Bazley's bounds for two particles on a sphere around a magnetic monopole, with softened dipolar repulsion

Two charged particles on a sphere that is pierced evenly by five flux quanta have H = ½(π₁² + π₂²) + V, with V = 50/(1 + r³) along the chord r, for unit radius. The π are kinetic momenta, every Landau level is kept, and there is no Zeeman term. E is the lowest level with total angular momentum 0, whose states are spatially antisymmetric.

Bounds are rounded outwards (lower ones down, upper ones up). Gaps come from the printed numbers.

Write the state as f(r) times the free state in the lowest Landau level. On f, H = 5/2 + K + V, and means ⟨…⟩ have the weight r¹¹ on [0, 2]. Here Krᵏ = ¼k(k + 12) rᵏ − k(k + 10) rᵏ⁻², so Kr² = −24 + 7r² and Kr⁴ = −56r² + 16r⁴. ⟨Krᵏ⟩ = 0 and ⟨r⟩ = 24/13 give ⟨r²⟩ = 24/7, ⟨r³⟩ = 32/5, ⟨r⁴⟩ = 12, ⟨r⁵⟩ = 384/17, ⟨r⁶⟩ = 128/3, ⟨r⁷⟩ = 1536/19, ⟨r⁸⟩ = 768/5, ⟨r⁹⟩ = 2048/7 and ⟨r¹¹⟩ = 24576/23.

K has eigenfunctions f₀ = 1, f₁ = 1 − (7/24)r² and f₂ = 1 − (2/3)r² + (3/28)r⁴, at 0, 7 and 16, and ⟨f₁²⟩ = ⟨1 − (7/12)r² + (49/576)r⁴⟩ = 1 − 2 + 49/48 = 1/48 and ⟨f₂²⟩ = ⟨1 − (4/3)r² + (83/126)r⁴ − (1/7)r⁶ + (9/784)r⁸⟩ = 1 − 32/7 + 166/21 − 128/21 + 432/245 = 1/735. If P projects on the first n, Schwarz's inequality gives Bazley's V ≥ P(PV⁻¹P)⁻¹P. K plus this smaller operator is an n × n matrix with all other levels untouched, so its levels are lower bounds. V⁻¹ = (1 + r³)/50 needs
⟨f₀|1 + r³|f₀⟩ = ⟨1 + r³⟩ = 1 + 32/5 = 37/5
⟨f₀|1 + r³|f₁⟩ = ⟨1 − (7/24)r² + r³ − (7/24)r⁵⟩ = 1 − 1 + 32/5 − 112/17 = −16/85
⟨f₁|1 + r³|f₁⟩ = ⟨1 − (7/12)r² + r³ + (49/576)r⁴ − (7/12)r⁵ + (49/576)r⁷⟩ = 3141/25840
⟨f₀|1 + r³|f₂⟩ = ⟨1 − (2/3)r² + r³ + (3/28)r⁴ − (2/3)r⁵ + (3/28)r⁷⟩ = 32/11305
⟨f₁|1 + r³|f₂⟩ = ⟨1 − (23/24)r² + r³ + (19/63)r⁴ − (23/24)r⁵ − (1/32)r⁶ + (19/63)r⁷ − (1/32)r⁹⟩ = −16/1785
⟨f₂|1 + r³|f₂⟩ = ⟨1 − (4/3)r² + r³ + (83/126)r⁴ − (4/3)r⁵ − (1/7)r⁶ + (83/126)r⁷ + (9/784)r⁸ − (1/7)r⁹ + (9/784)r¹¹⟩ = 1111/156009.
Normalized, V⁻¹ ≈ [[0.1480, −0.02608, 0.001535], [−0.02608, 0.1167, −0.03367], [0.001535, −0.03367, 0.1047]], which is inverted before rounding.
n = 1 gives the level 50/(37/5) ≈ 6.757 < 7, so E − 5/2 ≥ 6.756.
For n = 2, inverting and adding K gives [[7.0338, 1.5722], [1.5722, 15.9209]], with lowest eigenvalue 11.47735 − √(4.44355² + 1.5722²) ≈ 6.764 < 16, so E − 5/2 ≥ 6.763.
For n = 3, inverting and adding K gives [[7.0526, 1.7047, 0.4449], [1.7047, 16.8583, 3.1460], [0.4449, 3.1460, 26.5579]], with lowest eigenvalue 6.764 < 27, so E − 5/2 ≥ 6.764.

Rayleigh–Ritz in the same functions gives upper bounds. Here are the bounds on E − 5/2, with gaps relative to V's shift of this level, about 6.76.
n | lower | upper | gap
1 | 6.756 | 7.055 | 4.4%
2 | 6.76390 | 6.76486 | 0.014%
4 | 6.7643053 | 6.7643089 | 5.3×10⁻⁵%
8 | 6.76430772459 | 6.76430772463 | 5.9×10⁻¹⁰%
Altogether 9.26430772459 ≤ E ≤ 9.26430772463.